Classical Heisenberg spins on the checkerboard lattice, with J₁, J₂, J₃, J₄ and J₅

The infinite checkerboard lattice consists of the integer points (x, y) with x + y odd, with metric R² = x² + y². Only symmetries that also keep the grid of points with x and y both even count. Each site has a classical unit vector S in three dimensions, and H = Σ J Sᵢ·Sⱼ, counting each pair once, with couplings labelled by symmetry class.

class | R² | example | pairs per site
1 | 2 | (1,0) to (0,1) | 2
2 | 4 | (−1,0) to (1,0) | 1
3 | 8 | (−1,0) to (1,2) | 2
4 | 10 | (3,0) to (0,1) | 4
5 | 16 | (−3,0) to (1,0) | 1

Bound the ground-state energy per site, E₀, for (J₁, J₂, J₃, J₄, J₅) = (−8, 5, 4, 3, 2), (−3, 1, 1, 1, 1), (20, 5, 4, 2, 1) and (4, 2, 1, −1, 1).

Decimal bounds are rounded outwards (lower ones down, upper ones up). The field that saturates the spins is rounded up, and gaps come from the printed bounds.

The Luttinger–Tisza method relaxes |S| = 1 on every site to ⟨|S|²⟩ = 1 on average. The energy is then a quadratic form in Fourier modes, so E₀ ≥ min λ(k), where λ is the lowest eigenvalue of Λ = ½ Σ J e^(ik·r), summed over the separations r from one sublattice to another. Here k·r = ux + vy, and the sublattices are those of (0,1) and (1,0). The nonzero upper entries are
Λ₁₁ = J₂ cos 2v + 2J₃ cos 2u cos 2v + J₅ cos 4v
Λ₁₂ = 2J₁ cos u cos v + 2J₄(cos 3u cos v + cos u cos 3v)
Λ₂₂ = J₂ cos 2u + 2J₃ cos 2u cos 2v + J₅ cos 4u

Symmetric points of the zone, with some exact eigenvalues, are:
k₁ = (0°, 0°): J₂ + 2J₃ + J₅ − 2J₁ − 4J₄, 2J₁ + J₂ + 2J₃ + 4J₄ + J₅
k₂ = (90°, 0°): J₅ − J₂ − 2J₃, J₂ − 2J₃ + J₅
k₃ = (90°, 90°): 2J₃ + J₅ − J₂ (×2)

For (−8, 5, 4, 3, 2), in terms of each class's mean C = ⟨Sᵢ·Sⱼ⟩, the energy per site is E = −16C₁ + 5C₂ + 8C₃ + 12C₄ + 2C₅ ≥ −43. A squared sum of the spins a, b, c, … of a cluster is never negative, and averaging it over the cluster's symmetry images constrains these means. Brackets give the classes of its pairs. Elaborate squares can do better than simple ones, but are listed only where they match the best bound from λ.
On the 4-site cluster a (0,−1), b (1,0), c (3,0), d (0,1) [ab, bd in class 1; ad, bc in 2; ac, cd in 4], ⟨|a − b + c + d|²⟩ = 4 − 4C₁ + 4C₄, so L₁ = 1 − C₁ + C₄ ≥ 0.
On the square a (0,−1), b (−1,0), c (1,0), d (0,1) [ab, ac, bd, cd in 1; ad, bc in 2], ⟨|b + c − a − d|²⟩ = 4 − 8C₁ + 4C₂, so L₂ = 1 − 2C₁ + C₂ ≥ 0.
On a (−1,0), b (3,0), c (0,1), d (1,2) [ac, cd in 1; ad, bd in 3; bc in 4; ab in 5], L₃ = ⟨|2a + b − c + d|²⟩ = 7 − 6C₁ + 6C₃ − 2C₄ + 4C₅ ≥ 0.
On a (1,−2), b (0,−1), c (1,0), d (3,0), e (0,1), f (2,1) [ab, bc, ce, cf, df in 1; be, cd in 2; ac, ef in a further class 2′, with R² = 4; ad, bf in 3; ae, af, bd, de in 4], ⟨|a + b − c + d + e + f|²⟩ = 6 − 2C₁ + 4C₃ + 8C₄, so L₄ = 3 − C₁ + 2C₃ + 4C₄ ≥ 0.
On a (0,−1), b (−1,0), c (3,0), d (2,1), e (1,2) [ab, cd, de in 1; ad, be, ce in 3; ac, ae, bd in 4; bc in 5], ⟨|a + b + 2c − d + e|²⟩ = 8 − 4C₁ + 4C₃ + 4C₄ + 4C₅, so L₅ = 2 − C₁ + C₃ + C₄ + C₅ ≥ 0. So E + 194/11 = (8/11)L₁ + 5L₂ + (3/11)L₃ + (30/11)L₄ + (10/11)L₅ ≥ 0.
In floating point, λ = 11, −11, 5 at the symmetric points. The least found is −16.0938, at k = (46.8°, 46.8°). A grid of N steps along each reciprocal period misses at most B(2π/N)²/8, where B sums bounds on Λ's second derivatives in those phases. With B = 80, the grids N = 8, 64, 8192 (refined only where needed, in interval arithmetic) have the least λ = −16, −16.0824, −16.0937, and so prove E₀ ≥ −22.2, −16.179, −16.0938.
Coplanar spins at azimuth k·r + φ on the site at r (one φ for each sublattice), with k = (46.8°, 46.8°), φ = (0°, 0°), all at polar angle 90° (as whenever none is given), have C = (0.468605, −0.062791, 0.003943, −0.527453, −0.992115) and E ≤ −16.0937. So −16.0938 ≤ E₀ ≤ −16.0937. Relative to the size of the upper bound, the gaps were 167% (bonds), 9.6% (squares) and 0.00062% (Luttinger–Tisza, all from the grid and rounding). The lower bound used only ⟨|S|²⟩ = 1, so it holds for every mode. The uniform mode has eigenvalue 11, so at magnetization M, E ≥ −16.0938 + 27.0938M², and a field h ≥ 54.19, which adds −hM, saturates the spins.

For (−3, 1, 1, 1, 1), E = −6C₁ + C₂ + 2C₃ + 4C₄ + C₅ ≥ −14.
On the sites of L₄, ⟨|a + b − 2c + d + 2e + f|²⟩ = 12 − 12C₁ + 4C₃ + 12C₄, so L₆ = 3 − 3C₁ + C₃ + 3C₄ ≥ 0. So E + 6 = L₂ + L₅ + L₆ ≥ 0.
Here λ = 2, −2, 2 at the symmetric points. The least found is −6, at k = (45°, 45°).
Coplanar spins with k = (45°, 45°), φ = (0°, 0°) have C = (1/2, 0, 0, −1/2, −1) and E = −6. So E₀ = −6. The gaps were 133% (bonds) and 0 (squares).

For (20, 5, 4, 2, 1), E = 40C₁ + 5C₂ + 8C₃ + 8C₄ + C₅ ≥ −62.
On (0,−1), (1,0), (2,1) [ab, bc in 1; ac in 3], ⟨|a + 2b + c|²⟩ = 6 + 8C₁ + 2C₃, so L₇ = 3 + 4C₁ + C₃ ≥ 0.
On (−3,0), (1,0), (0,1) [bc in 1; ac in 4; ab in 5], ⟨|a + b + 2c|²⟩ = 6 + 4C₁ + 4C₄ + 2C₅, so L₈ = 3 + 2C₁ + 2C₄ + C₅ ≥ 0.
On the sites of L₁, ⟨|a + b + c + d|²⟩ = 4 + 4C₁ + 4C₂ + 4C₄, so L₉ = 1 + C₁ + C₂ + C₄ ≥ 0. So E + 34 = 8L₇ + L₈ + 5L₉ + (1 + C₁) + (1 + C₄) ≥ 0.
Here λ = −34, −12, 4 at the symmetric points. The least found is −34, at k₁.
Collinear spins with k = (0°, 0°), φ = (0°, 180°) have C = (−1, 1, 1, −1, 1) and E = −34. So E₀ = −34. The gaps were 82% (bonds) and 0 (squares).

For (4, 2, 1, −1, 1), E = 8C₁ + 2C₂ + 2C₃ − 4C₄ + C₅ ≥ −17.
On the sites of L₂, ⟨|a + b + c + d|²⟩ = 4 + 8C₁ + 4C₂, so L₁₀ = 1 + 2C₁ + C₂ ≥ 0.
On the sites of L₅, ⟨|b + 2c + d + e − a|²⟩ = 8 + 4C₁ + 4C₃ − 4C₄ + 4C₅, so L₁₁ = 2 + C₁ + C₃ − C₄ + C₅ ≥ 0.
On the sites of L₄, ⟨|b + 2c + 2e + f − a − d|²⟩ = 12 + 12C₁ + 4C₃ − 12C₄, so L₁₂ = 3 + 3C₁ + C₃ − 3C₄ ≥ 0. So E + 7 = 2L₁₀ + L₁₁ + L₁₂ ≥ 0.
Here λ = 1, −3, 1 at the symmetric points. The least found is −7, at k = (45°, 45°).
Coplanar spins with k = (45°, 45°), φ = (0°, 180°) have C = (−1/2, 0, 0, 1/2, −1) and E = −7. So E₀ = −7. The gaps were 143% (bonds) and 0 (squares).